An infinite two-leg ladder of S, with a cell of 4.1 bohr and model ions

The chain runs along x with period a = 4.1 bohr, and each cell holds S at ±(0, 2.05, 0), given as (x/a, y, z) with y and z in bohr. The atoms are clamped model ions, with Z = 6, r_c = 0.8 for S. They repel as point charges, and attract an electron by −Z[erf(2r/r_c + 2) + erf(2r/r_c − 2)]/2r. Electrons, N = 12 per cell, move in all of three-dimensional space with kinetic energy p²/2 and repulsion 1/r (atomic units). Bound the ground-state energy per cell, e, in the limit of long periodic supercells. Then do the same for a second geometry (linear chain), with N = 6. That chain runs along x with period a = 3.9 bohr, and each cell holds S at (0, 0, 0), given as (x/a, y, z) with y and z in bohr.

Bounds are rounded outwards (lower ones down, upper ones up). Gaps, percentages and bounds on energy differences come from the printed numbers.

From below. Replace the repulsion by erf(r/s)/r with s = 1.4, which is smaller and has a positive Fourier transform. Its energy then lies above its tangent at any reference charge (Onsager). Neutralize each ion by Gaussian clouds ∝ exp(−r²/w²), with the charges 6 (w = 1.7). The electrons become independent, and a cloud of charge q adds q erf(r/√(w² + s²))/r to its ion's potential, which makes it short-ranged:

r | 0.4 | 0.8 | 2 | 3 | 4
S | 1.9 | −0.81 | −0.60 | −0.11 | −0.015

The constants per cell are −N/(s√π) = −4.836 for the electrons' self-energy, −14.601 for the clouds', and 1.019 from the leftover repulsions Σqq′ erfc(d/√(w² + w′² + s²))/d between sites at distance d. They come from these pairs, at unrounded d:

pair | d | number per cell | energy
S–S | 4.100 | 3 | 0.979
S–S | 5.798 | 2 | 0.040
others | – | – | 0.0003

Neumann walls can only lower the levels, so cut space at a centred tube of cross-section 14 × 10. Outside it the potential exceeds −0.0034, so nothing there lies below the Fermi level, −0.0618. Each screened ion's potential is negative from the walls on, so adding its mirror images lowers the potential inside and makes it periodic. Those bands are certified with 2213 cosine and plane waves, where a Schur complement for the others costs 0.0059, and on 26 k-points, where concavity in k costs 0.0052. With both allowances they sum to at least −4.399, and the occupied ones, with all but the farthest waves' part of that complement, are:

band | parity | near k = 0 | sampled range | electrons | energy
1 | even in y, even in z | −0.825 | −0.825 to −0.613 | 2 | −1.480
2 | odd in y, even in z | −0.702 | −0.702 to −0.467 | 2 | −1.223
3 | even in y, even in z | −0.335 | −0.447 to −0.269 | 2 | −0.668
4 | odd in y, even in z | −0.081 | −0.356 to −0.037 | 1.54 | −0.273
5 | even in y, odd in z | −0.267 | −0.267 to −0.076 | 2 | −0.374
6 | even in y, even in z | 0.027 | −0.214 to 0.036 | 1.23 | −0.208
7 | odd in y, odd in z | −0.168 | −0.168 to 0.021 | 1.23 | −0.166
The energies total −4.392. Concavity, the farthest waves and rounding take off another 0.007.

From above. Take Bloch orbitals that vanish on the walls (1941 waves, periodic parts frozen around each of 9 k-points). Confining the electric field to the tube can only raise its energy (Thomson), which bounds the electrostatics by an Ewald sum over mirror images, whose cores only repel. The freezing damps exchange at separation r by no more than a factor 1 − (r/20)², and what lies beyond is negative and dropped.

trial state | kinetic | ions and Hartree ≤ | exchange ≤ | e ≤ | time
unpolarized | 6.992 | −22.148 | −3.823 | −18.97 | 5 s

The lower bound depends on the clouds as follows, each with its own s. The sums list the three constants in the order above, and gaps are relative to the trial state's exchange energy.

clouds | s | constants + bands | e ≥ | gap to −18.97, over 3.823 | time
points (w = 0) | 2.2 | −3.077 − 18.464 + 0.224 − 4.374 | −25.70 | 176% | 3 s
6 (w = 1.7) | 1.4 | −4.836 − 14.601 + 1.019 − 4.399 | −22.82 | 101% | 3 s

At fixed clouds, s trades two losses, measured here in the best trial state: the dropped repulsion erfc(r/s)/r, mirror images included, and the energy of the density's fluctuations about its mean.

s | dropped repulsion | fluctuations | constants + bands | e ≥
0.63 | 0.332 | 7.21 | −10.746 − 16.345 + 0.530 − 1.132 | −27.70
0.98 | 0.826 | 3.68 | −6.908 − 15.646 + 0.692 − 2.051 | −23.92
1.4 | 1.73 | 2.00 | −4.836 − 14.601 + 1.019 − 4.399 | −22.82
1.8 | 2.87 | 1.25 | −3.761 − 13.526 + 1.490 − 7.569 | −23.37
2.1 | 3.87 | 0.933 | −3.224 − 12.725 + 1.955 − 10.256 | −24.25

The walls can also be moved in. The spreads are the electrons' uncertified rms y and z.

tube | potential outside ≥ | e ≥ (Neumann) | spread | e ≤ (Dirichlet) | spread
10 × 6 | −0.24 | −23.47 | some at the floor | −18.30 | 2.30, 1.08
12 × 8 | −0.033 | −22.89 | 2.41, 1.28 | −18.88 | 2.37, 1.20
14 × 10 | −0.0034 | −22.82 | 2.40, 1.27 | −18.97 | 2.40, 1.25

So −22.82 ≤ e ≤ −18.97, a gap of 0.321 per electron. Per cell it is 101% of the trial exchange energy and 20% of the upper bound's size. Narrowing the tube to 10 × 6 costs 0.65 below and 0.67 above, and there the proved floor outside, which is not sharp, limits the Fermi level. At s = 1.4 the two losses make up 44.9% and 51.9% of the gap, and the band sum's allowances 0.3%, which leaves 2.9% for the rest.

The second chain. With s = 1.4 and the clouds 6 (w = 1.7), the pair terms include 0.438 from 1 S–S at 3.900. In a tube of 10 × 10, the floor outside is −0.0018 and the bands fill to −0.0494:

band | parity | near k = 0 | sampled range | electrons | energy
1 | even in y, even in z | −0.769 | −0.769 to −0.475 | 2 | −1.330
2 | even in y, even in z | 0.016 | −0.428 to 0.046 | 0.96 | −0.263
3 | even in y, odd in z | −0.224 | −0.224 to 0.010 | 1.52 | −0.253
4 | odd in y, even in z | −0.224 | −0.224 to 0.010 | 1.52 | −0.253
The energies total −2.099. Concavity, the farthest waves and rounding take off another 0.003.

trial state | kinetic | ions and Hartree ≤ | exchange ≤ | e ≤ | time
unpolarized | 3.486 | −11.073 | −1.888 | −9.47 | 1 s

clouds | s | constants + bands | e ≥ | gap to −9.47, over 1.888 | time
points (w = 0) | 2.2 | −1.539 − 9.232 + 0.112 − 2.090 | −12.75 | 174% | 1 s
6 (w = 1.7) | 1.4 | −2.418 − 7.301 + 0.438 − 2.102 | −11.39 | 102% | 1 s

s | dropped repulsion | fluctuations | constants + bands | e ≥
0.63 | 0.164 | 3.63 | −5.373 − 8.172 + 0.244 − 0.550 | −13.86
0.98 | 0.404 | 1.86 | −3.454 − 7.823 + 0.311 − 0.995 | −11.97
1.4 | 0.831 | 1.01 | −2.418 − 7.301 + 0.438 − 2.102 | −11.39
1.8 | 1.35 | 0.640 | −1.881 − 6.763 + 0.613 − 3.559 | −11.59
2.1 | 1.80 | 0.477 | −1.612 − 6.363 + 0.778 − 4.757 | −11.96

tube | potential outside ≥ | e ≥ (Neumann) | spread | e ≤ (Dirichlet) | spread
6 × 6 | −0.12 | −11.70 | 1.27, 1.27 | −9.04 | 1.06, 1.08
8 × 8 | −0.017 | −11.43 | 1.29, 1.29 | −9.41 | 1.17, 1.19
10 × 10 | −0.0018 | −11.39 | 1.27, 1.27 | −9.47 | 1.22, 1.25

So −11.39 ≤ e ≤ −9.47, a gap of 0.320 per electron. Per atom (2 in the first cell and 1 in the second), the second energy minus the first lies between −1.91 and 1.94, though the upper bounds alone differ by 0.02.